Counting the levels of a power-law potential

In the continuum in three dimensions, H = −∇² + V(r) (ħ = 1, mass ½), with V(r) = r^(1/3). For E = 2.6, 2.4 and 2.1, limit the number N(ℓ) of levels below E with angular momentum ℓ, and the total Σ(2ℓ + 1)N(ℓ).

Limits and their constants are rounded outwards to the digits shown (lower ones down, upper ones up), before being turned into whole counts. The tables' limits and the percentages come from the printed numbers.

In t = ln r, N(ℓ) counts the levels of −d²/dt² − q below −λ², where λ = ℓ + ½ and q = r²(E − V). At E = 2.6, q = 2.6r² − r^(7/3), which peaks at r ≈ 11 and vanishes at 17.6. As q ≤ 45.51 ≤ 7.5², only ℓ ≤ 6 can count (Hardy). Each nodal interval needs its own share of ∫q₊^p dt, where q₊ = max(q, 0) (Bargmann for p = 1, otherwise Glaser–Martin–Grosse–Thirring):
∫q₊ dt ≈ 57.370, times 1/2, gives N ≤ 28.69/λ
∫q₊² dt ≈ 1772.25, times 3/16, gives N ≤ 332.3/λ³
∫q₊⁴ dt ≈ 2540600, times 945/8192, gives N ≤ 293100/λ⁷
∫√q₊ dt ≈ 12.956, times 2/π, gives N ≤ 8.25, as V is monotonic (Calogero–Cohn)
Solvable wells in t, with y ∝ r^b, give both limits. Morse's c + A(2y − y²) has ⌈(√A − √(λ² − c))/|b| − ½⌉ levels. Pöschl and Teller's c + Ay/(1 + y)² has ⌈(√(A + b²/4) − 2√(λ² − c))/b − ½⌉ levels. A negative count means none. Interval arithmetic proves:
(a) Aimed at ℓ = 0, y = (r/11)^(3/2) allows q ≥ −1.06 + 43(2y − y²), so N ≥ ⌈3.871 − 2√(λ² + 1.06)/3⌉.
(b) Aimed at ℓ = 4, y = (r/10)⁴ allows q ≤ 14.4 + 144y/(1 + y)², so N ≤ ⌈2.542 − √(λ² − 14.4)/2⌉ for λ² > 14.4.
(c) Aimed at ℓ = 0, y = r/11 allows q ≤ 46(2y − y²), so N ≤ ⌈6.283 − λ⌉.
The table has the three integral limits that depend on λ, which are to be rounded down, and the lettered ones, which are to be rounded up. Then come the range that all the limits prove, Calogero and Cohn's included, and the true N from a validated node count.
ℓ | p=1 | p=2 | p=4 | (a) | (b) | (c) | proved | N
0 | 57.4 | 2660 | 37600000 | 3.10 | none | 5.79 | 4–6 | 4
1 | 19.2 | 98.5 | 17200 | 2.65 | none | 4.79 | 3–5 | 3
2 | 11.5 | 21.3 | 481 | 2.06 | none | 3.79 | 3–4 | 3
3 | 8.20 | 7.76 | 45.6 | 1.43 | none | 2.79 | 2–3 | 2
4 | 6.38 | 3.65 | 7.85 | 0.79 | 1.34 | 1.79 | 1–2 | 1
5 | 5.22 | 1.998 | 1.93 | 0.14 | 0.56 | 0.79 | 1 | 1
6 | 4.42 | 1.22 | 0.60 | −0.52 | −0.09 | −0.21 | 0 | 0
The total, 62, is bracketed by 4 + 9 + 15 + 14 + 9 + 11 = 62 and 6 + 15 + 20 + 21 + 18 + 11 = 91. For ℓ ≤ 6, Bargmann alone allows 386, and all the integrals 159. Numerically, as λ rises from ½, N drops at λ ≈ 1.137, 2.815, 4.420 and 5.979. These have Σλ ≈ 14.351 and Σλ³ ≈ 323.87, which are 50% and 97% of their Lieb–Thirring limits, 28.69 and 332.3.

At E = 2.4, q = 2.4r² − r^(7/3), which peaks at r ≈ 8.7 and vanishes at 13.8. As q ≤ 25.99 ≤ 5.5², only ℓ ≤ 4 can count. The integrals are about 32.761, 577.90, 270150 and 9.7902, so N ≤ 16.39/λ, 108.4/λ³, 31170/λ⁷ and 6.24.
(a) Aimed at ℓ = 0, y = (r/8.7)^(3/2) allows q ≥ −0.65 + 25(2y − y²), so N ≥ ⌈17/6 − 2√(λ² + 0.65)/3⌉.
(b) Aimed at ℓ = 3, y = (r/8)⁴ allows q ≤ 8.93 + 76y/(1 + y)², so N ≤ ⌈1.737 − √(λ² − 8.93)/2⌉ for λ² > 8.93.
(c) Aimed at ℓ = 0, y = (r/6.3)^(5/2) allows q ≤ 0.19 + 136y/(1 + y)², so N ≤ ⌈4.192 − 4√(λ² − 0.19)/5⌉.
ℓ | p=1 | p=2 | p=4 | (a) | (b) | (c) | proved | N
0 | 32.8 | 868 | 3990000 | 2.20 | none | 3.997 | 3–4 | 3
1 | 10.93 | 32.2 | 1830 | 1.69 | none | 3.05 | 2–4 | 2
2 | 6.56 | 6.94 | 51.1 | 1.08 | none | 2.23 | 2–3 | 2
3 | 4.69 | 2.53 | 4.85 | 0.43 | 0.83 | 1.42 | 1 | 1
4 | 3.65 | 1.19 | 0.84 | −0.22 | 0.06 | 0.61 | 0 | 0
The total, 26, is bracketed by 3 + 6 + 10 + 7 = 26 and 4 + 12 + 15 + 7 = 38.

At E = 2.1, q = 2.1r² − r^(7/3), which peaks at r ≈ 5.8 and vanishes at 9.26. As q ≤ 10.21 ≤ 3.5², only ℓ ≤ 2 can count. The integrals are about 12.865, 89.119, 6424.3 and 6.1351, so N ≤ 6.433/λ, 16.71/λ³, 741.1/λ⁷ and 3.91.
(a) Aimed at ℓ = 0, y = (r/5.8)^(3/2) allows q ≥ −0.31 + 10(2y − y²), so N ≥ ⌈1.608 − 2√(λ² + 0.31)/3⌉.
(b) Aimed at ℓ = 2, y = (r/5.4)⁴ allows q ≤ 3.64 + 28.8y/(1 + y)², so N ≤ ⌈0.932 − √(λ² − 3.64)/2⌉ for λ² > 3.64.
(c) Aimed at ℓ = 0, y = (r/4.4)^(5/2) allows q ≤ 0.11 + 52y/(1 + y)², so N ≤ ⌈2.428 − 4√(λ² − 0.11)/5⌉.
ℓ | p=1 | p=2 | p=4 | (a) | (b) | (c) | proved | N
0 | 12.9 | 134 | 94900 | 1.10 | none | 2.13 | 2–3 | 2
1 | 4.29 | 4.96 | 43.4 | 0.54 | none | 1.26 | 1–2 | 1
2 | 2.58 | 1.07 | 1.22 | −0.10 | 0.13 | 0.45 | 0–1 | 0
The total, 5, is bracketed by 2 + 3 = 5 and 3 + 6 + 5 = 14.